Lower bounds from spin-reflection positivity for an open sawtooth chain of 6 triangles in the attractive Hubbard model

The 13 sites have one orbital each, and the 18 bonds are 1–2–…–7, 1–8, 2–8, 2–9, 3–9, 3–10, 4–10, 4–11, 5–11, 5–12, 6–12, 6–13 and 7–13. The Hamiltonian is H = −t Σ hᵢⱼ + U Σ nᵢ↑nᵢ↓, where hᵢⱼ = Σσ (c†ᵢσ cⱼσ + h.c.) hops along a bond. Here t = 1 and U = −4, so energies are in units of t.

E(N) is the lowest energy of this finite lattice model with N electrons. We certify E(8) and its even neighbours.

Bounds are rounded outwards (lower ones down, upper ones up), unless marked ≈. Differences and percentages come from the printed numbers, and errors marked < are rounded up.

Every multiplet of 8 electrons has a state with four of each spin. Its amplitudes form a 715×715 matrix W, indexed by the up and down occupations a and b. H acts as L(W) = TW + WT + D∘W, where T is the one-body operator for four spinless fermions, ∘ multiplies entries and D(a, b) = −4a·b. So D is minus a Gram matrix.

Replacing a Hermitian W by |W| can't raise that term and changes no other, so some lowest state has W₀ ⪰ 0 (Lieb). If W ≻ 0 and L(W) ⪰ eW, then E(8) tr(W₀W) = tr(W₀L(W)) ≥ e tr(W₀W). This matrix form of Barta's bound needs only 715×715 factorizations for 511,225 amplitudes. The one-electron levels are −3.077, −2.629, −1.970, −1.230, −0.568, −0.140, 1 (twice), 1.255, 1.320, 1.457, 1.678 and 1.905. W = 1 has L(W) = 2T − 16, so the lowest four give e ≈ 2×(−8.906) − 16 = −33.812. The best determinant found gives −23.35620 and a converged Lanczos vector −25.34197. Errors below are measured from the latter, as shares of the correlation energy between the two, 1.98577.

The matrix exp(−βT) is a number-projected BCS state, and multiplying its entries by exp(−gD), a Gutzwiller factor, keeps it positive. With tr W² = 1 and δ = 10⁻⁷ added to the diagonal, the largest e and the Rayleigh quotient bracket E(8) (a dash is below −100):

β | g = 0 | g = 0.05 | g = 0.1 | g = 0.2 | g = 0.3
0.3 | [−27.3, −22.9] | [−28.0, −22.3] | [−28.7, −21.5] | [−29.9, −20.1] | [−31.0, −18.9]
0.5 | [−43, −24.2] | [−26.30, −24.0] | [−27.0, −23.6] | [−28.4, −22.1] | [−29.6, −20.5]
0.7 | [−100, −24.2] | [−36, −24.65] | [−26.06, −24.61] | [−27.4, −23.5] | [−28.8, −21.8]
1.5 | [–, −23.3] | [−69, −24.41] | [−37, −25.02] | [−27.9, −24.96] | [−27.9, −23.6]
3 | [–, −23.0] | [−79, −24.1] | [−58, −24.85] | [−54, −24.99] | [−55, −23.8]
10 | [–, −22.9] | [–, −24.0] | [–, −24.75] | [–, −24.92] | [–, −23.8]

The best lower bound here, at β = 0.7 and g = 0.1, errs by 36%, and the best upper bound, at β = 1.5 and g = 0.1, by 16%. The latter state's own lower bound is worse than that of W = 1. Lanczos vectors grown from W = 1 needn't be positive, so δ is tuned for their lower bounds.

steps | least eigenvalue of W | δ | E(8) ≥ | error | E(8) ≤ | error
4 | −0.01 | 0.03 | −27.44 | 106% | −23.704 | 82%
8 | −0.01 | 0.1 | −28.15 | 141% | −25.162 | 9.1%
12 | −0.008 | 0.1 | −29.10 | 189% | −25.321 | 1.1%
16 | −6×10⁻⁴ | 0.003 | −26.89 | 78% | −25.3399 | 0.10%
24 | −3×10⁻⁵ | 3×10⁻⁴ | −25.92 | 29% | −25.34195 | 0.0010%
32 | −2×10⁻⁶ | 10⁻⁵ | −25.403 | 3.1% | −25.34197 | <0.0006%

After 78 Lanczos steps, W's eigenvalues begin 0.787, 0.264, 0.210, 0.195 and 0.195, and four of the 715 are below 10⁻⁷. With δ = 10⁻⁹ it proves −25.34198 ≤ E(8) ≤ −25.34197, in 4.1 s. Other sectors go the same way.

N | size of W | free electrons | E(N) ≥ | E(N) ≤ | E(N) − E(N − 2)
2 | 13 | −6.154 | −7.2525 | −7.2524 | –
4 | 78 | −11.412 | −14.0941 | −14.0939 | [−6.8417, −6.8414]
6 | 286 | −15.352 | −20.1822 | −20.1821 | [−6.0883, −6.0880]
8 | 715 | −17.812 | −25.3420 | −25.3419 | [−5.1599, −5.1597]
10 | 1287 | −18.948 | −29.7698 | −29.7697 | [−4.4279, −4.4277]

So at N = 8 the next pair costs 0.7318 to 0.7322 more than the last, against 1.324 for free electrons.